Quantum bond vibrations in the dication of s-indacene, C₁₂H₈²⁺

In a Su–Schrieffer–Heeger model without Coulomb terms, 10 π electrons in all, each of spin ½, move on 12 carbon atoms, bonded along 1–2–3–4–5–6–7–8–9–10–11–12–1, 3–11, 5–9. The one-electron matrix h has −t on each of the 14 bonds, and each t is the coordinate of its own untruncated oscillator, with the potential (t − 1)²/κ and the quantum ω. In units of an unstrained bond's hopping, κ = 0.4 and ω = 0.05. Enclose the ground energy E, counted from the free oscillators' zero-point energy.

Bounds are rounded outwards (lower ones down, upper ones up), and both terms of a bond's energy are rounded so as to lower it. The tables' gaps come from the printed numbers.

At t = 1, det(x + h) = x(x − 2)(x² + x − 1)²(x² + x − 3)(x⁴ − x³ − 5x² + 2x + 4). The occupied Hückel levels are −2.438, −2.000, −1.303, −1.139, −0.618, which before rounding give −14.995. A Lewis structure that doubles 1–12, 2–3, 4–5, 6–7, 8–9, at t = 1.4, gives E ≤ −5·2.4 = −12.

At any geometry the electrons' energy is at least −tr|X| − 2μ, with X = h − μ, and tr|X| ≤ tr(A + XA⁻¹X)/2 for every matrix A > 0. That is quadratic in the t's, so H lies above a set of softened harmonic oscillators. For μ = 0 and a diagonal A, each atom adds −A/2. A bond gains −ct², with c the mean of 1/A on its two atoms, and its ground energy is −c/(1 − κc) + (ω/2)(√(1 − κc) − 1).
A = 1.9, as in McClelland's bound, gives E ≥ −12·0.95 − 14(0.6667 + 0.0028) = −20.773. Better, take A = 1.8 on the eight atoms with two bonds and 2.2 on the four atoms with three bonds:
four bonds of type 2–2: c = 5/9, 1 − κc = 7/9, energy −0.7143 − 0.003
eight bonds of type 2–3: c = 50/99, 1 − κc = 79/99, energy −0.633 − 0.0027
two bonds of type 3–3: c = 5/11, 1 − κc = 9/11, energy −0.5556 − 0.0024
So E ≥ −(8·1.8 + 4·2.2)/2 − 4·0.7173 − 8·0.6357 − 2·0.558 = −20.6708.

From above, relaxing the bonds to t = 1 + κp, with p the bond order, moves the levels to −2.94, −2.41, −1.63, −1.42, −0.84, at an elastic cost of 1.754. From the unrounded levels, that determinant gives E ≤ −16.730, and mixing in states with one phonon and one electron–hole pair gives E ≤ −16.758 (50 ms). The unrounded levels' HOMO–LUMO gap goes from 0 to 0.190. The tables give upper minus lower bound relative to the upper bound's gain over Hückel, here 1.763. The choice A = |X|, with μ at the Fermi level, makes the inequality exact at one geometry. At the relaxed one its diagonal is 1.58, 1.49, 1.90, 1.64, 1.90, 1.49, 1.58, 1.55, 1.81, 1.66, 1.81, 1.55. The first two rows are worked above, and the last bound is a separate certificate with a full matrix A.
A | E ≥ | gap
a number | −20.773 | 228%
by number of bonds | −20.6708 | 222%
|X| with every t ≈ 1.21 | no bound: A is singular | undefined
|X| at the relaxed geometry | no bound: the oscillators are unstable | undefined
optimized (20 ms) | −16.963 | 12%

The optimized A leaves frequencies of 0.24, 0.24, 0.28, 0.28, 0.57, 0.57, 0.67, 0.68, 0.69, 0.69, 0.83, 0.85, 0.85, 0.87 times ω. Against the determinant it loses 0.233, 39% of that in the potential's minimum and 61% in zero-point energy, while the phonon admixture gains 0.028. Uncertified:
bonds | relaxed t | mean t in the lower bound
1–2, 6–7 | 1.15 | 1.24
1–12, 7–8 | 1.33 | 1.24
2–3, 5–6 | 1.26 | 1.19
3–4, 4–5 | 1.24 | 1.24
3–11, 5–9 | 1.15 | 1.15
8–9, 11–12 | 1.14 | 1.19
9–10, 10–11 | 1.25 | 1.24

one change | range of relaxed t | E ≥, relaxed A | E ≥, optimized A | E ≤ | gap
ω = 0.03 | as above | unstable | −16.904 | −16.748 | 8.9%
ω = 0.3 | as above | unstable | −17.488 | −16.853 | 34%
ω = 0.5 | as above | unstable | −17.809 | −16.907 | 47%
ω = 1 | as above | unstable | −18.488 | −17.006 | 74%
κ = 0.1 | 1.03 to 1.08 | unstable | −15.536 | −15.436 | 23%
κ = 0.2 | 1.07 to 1.16 | unstable | −16.016 | −15.876 | 16%
κ = 0.3 | 1.11 to 1.24 | unstable | −16.490 | −16.316 | 13%
κ = 1.2 | 1.34 to 2.05 | unstable | −20.869 | −20.355 | 9.6%
κ = 1.5 | 1.40 to 2.34 | unstable | −22.404 | −21.731 | 10%